Entropy of the two-species Widom–Rowlinson gas on a two-dimensional net with coordination 3, 6 and 7

The infinite net has sites A, B, C and D in each cell (x,y). The bonds are A–A(1,0), A–B, A–B(−1,0), A–C, A–D(0,−1), B–B(1,0), B–C, B–C(1,0), C–C(1,0), C–D, C–D(−1,0) and their translates, where a bare letter means cell 0. Each site is empty (0, with n = 0) or holds a particle a or b (n = 1). cᵢⱼ is 1 for two particles of different species and otherwise 0. The Boltzmann weight has a factor (1 − cᵢⱼ) for each bond. Z sums these weights on a box of N sites with free boundaries. Bound p = lim (ln Z)/N, the entropy per site.

Bounds are rounded outwards (lower ones down, upper ones up). Gaps and percentages come from the printed numbers.

Give the states 0, a, b independent probabilities (1/2, 1/2, 0) on every site, which breaks no exclusion. No state has an entropy above p, so p ≥ 0.6931.

Order the sites by y, then x, then letter, and write the weight as a product of one factor W per site, which depends on that site and on a few earlier ones, its shield. Summing over the last site turns its W into a number R(shield), and so on backwards, so each site multiplies Z by between min R and max R. Moving a positive factor from some sites in one W to their translates in another leaves p unchanged, and can make R more even. Each site is numbered 0, and its shield 1, 2, … is the first k of its list, but always includes those before the semicolon, with which it interacts.
A: B(−1,0), A(−1,0), D(0,−1); D(1,−1), D(−1,0), C(−1,0), D(2,−1)
B: A, B(−1,0); D(1,−1), D(−1,0), C(−1,0), D(2,−1), D(3,−1)
C: B, A, D(−1,0), C(−1,0), B(−1,0); D(1,−1), D(2,−1)
D: C; B, D(−1,0), A, D(1,−1), D(2,−1), D(−2,0)
Shield states are listed up to permuting the species. States that break an exclusion within the shield cannot occur, and are left out.

With nothing moved, only the sites that interact with site 0 matter.
A: With the exclusion already obeyed on 1–2, W = (1 − c₀₁)(1 − c₀₂)(1 − c₀₃), so R(000) = 3, R(0ab) = R(a0b) = R(aab) = 1, and otherwise R = 2.
B: With the exclusion already obeyed on 1–2, W = (1 − c₀₁)(1 − c₀₂), so R(00) = 3, R(0a) = R(a0) = R(aa) = 2.
C: With the exclusion already obeyed on 1–2, 3–4, 1–5, 2–5 and 4–5, W = (1 − c₀₁)(1 − c₀₂)(1 − c₀₃)(1 − c₀₄)(1 − c₀₅), so R(00000) = 3, R(00a0b) = R(0a0b0) = R(0ab00) = R(0ab0a) = R(0abb0) = R(a00b0) = R(a0b00) = R(a0b0a) = R(a0bb0) = R(aa0b0) = R(aab00) = R(aab0a) = R(aabb0) = 1, and otherwise R = 2.
D: W = (1 − c₀₁), so R(0) = 3, R(a) = 2.
Hence 1 × 2 × 1 × 2 ≤ e^(4p) ≤ 3 × 3 × 3 × 3, and 0.346 ≤ p ≤ 1.099.

At k = 1, move factors from 2 of A to 0 of A; 1 of A to 0 of B; 2 of B to 0 of B; 4 of C to 0 of C; 3 of C to 0 of D; 1 of D to 0 of C; 1,2 of A to 0,1 of B and 3,4 of C to 0,1 of D.
A: With the exclusion already obeyed on 1–2, W = (1 − c₀₁)(1 − c₀₂)(1 − c₀₃) · (2/3)^(n₀ − n₁ + n₁n₂ − n₂), so R(000) = 1 + 2×2/3 = 7/3, R(00a) = 1 + 2/3 = 5/3, R(0ab) = R(a0b) = R(aab) = 3/2, and otherwise R = 5/2.
B: With the exclusion already obeyed on 1–2, W = (1 − c₀₁)(1 − c₀₂) · (2/3)^(n₀ − n₀n₁) · (4/5)^(n₀ − n₂), so R(00) = 1 + 2×8/15 = 31/15, R(0a) = 5/4 + 2/3 = 23/12, R(a0) = 1 + 4/5 = 9/5, R(aa) = 5/4 + 1 = 9/4.
C: With the exclusion already obeyed on 1–2, 3–4, 1–5, 2–5 and 4–5, W = (1 − c₀₁)(1 − c₀₂)(1 − c₀₃)(1 − c₀₄)(1 − c₀₅) · (2/3)^(n₀ − n₃ + n₃n₄ − n₄) · (5/6)^n₀. The 45 sums run from R(00a0b) = 3/2 to R(000a0) = 3/2 + 5/6 = 7/3.
D: W = (1 − c₀₁) · (2/3)^(n₀ − n₀n₁) · (6/5)^n₁, so R(0) = 1 + 2×2/3 = 7/3, R(a) = 2×6/5 = 12/5.
Hence 3/2 × 9/5 × 3/2 × 7/3 ≤ e^(4p) ≤ 5/2 × 9/4 × 7/3 × 12/5, and 0.561 ≤ p ≤ 0.863.

Next, arbitrary moved factors are optimized for each side separately, the lower one by a local search. The upper bound is then the Markov entropy decomposition, which replaces the entropy per site by that of a site given its shield. Gaps are relative to Δ ≈ 0.741, the midpoint of the best bounds.
k | shield states | p ≥ | p ≤ | gap/Δ | time
1 | 62 | 0.711 | 0.811 | 13% | 0.2 s
2 | 64 | 0.712 | 0.800 | 12% | 0.3 s
3 | 76 | 0.714 | 0.797 | 11% | 0.2 s
4 | 128 | 0.717 | 0.779 | 8.4% | 0.3 s
5 | 258 | 0.721 | 0.764 | 5.8% | 0.5 s
6 | 653 | 0.726 | 0.754 | 3.8% | 3 s
7 | 1,955 | 0.731 | 0.750 | 2.6% | 20 s

The Bethe approximation, 0.7195, lies 1.6% of Δ below the best lower bound. At k = 5, the upper bound is 1.099 with nothing moved, 0.882 with one-site factors, 0.791 with pairs, 0.770 with triples and 0.764 with four-site factors, as with all factors.

The local distribution that attains the k = 7 upper bound has, uncertified, ⟨nᵢ⟩ = 0.447, against 0.500 in the product state. With an added weight w^(nᵢ) for each site, w = 3/4 gives p ≤ 0.630 and w = 4/3 gives p ≤ 0.888. As p is convex in ln w, with slope ⟨nᵢ⟩, chords to p ≥ 0.731 prove 0.35 ≤ ⟨nᵢ⟩ ≤ 0.55, averaged over sites.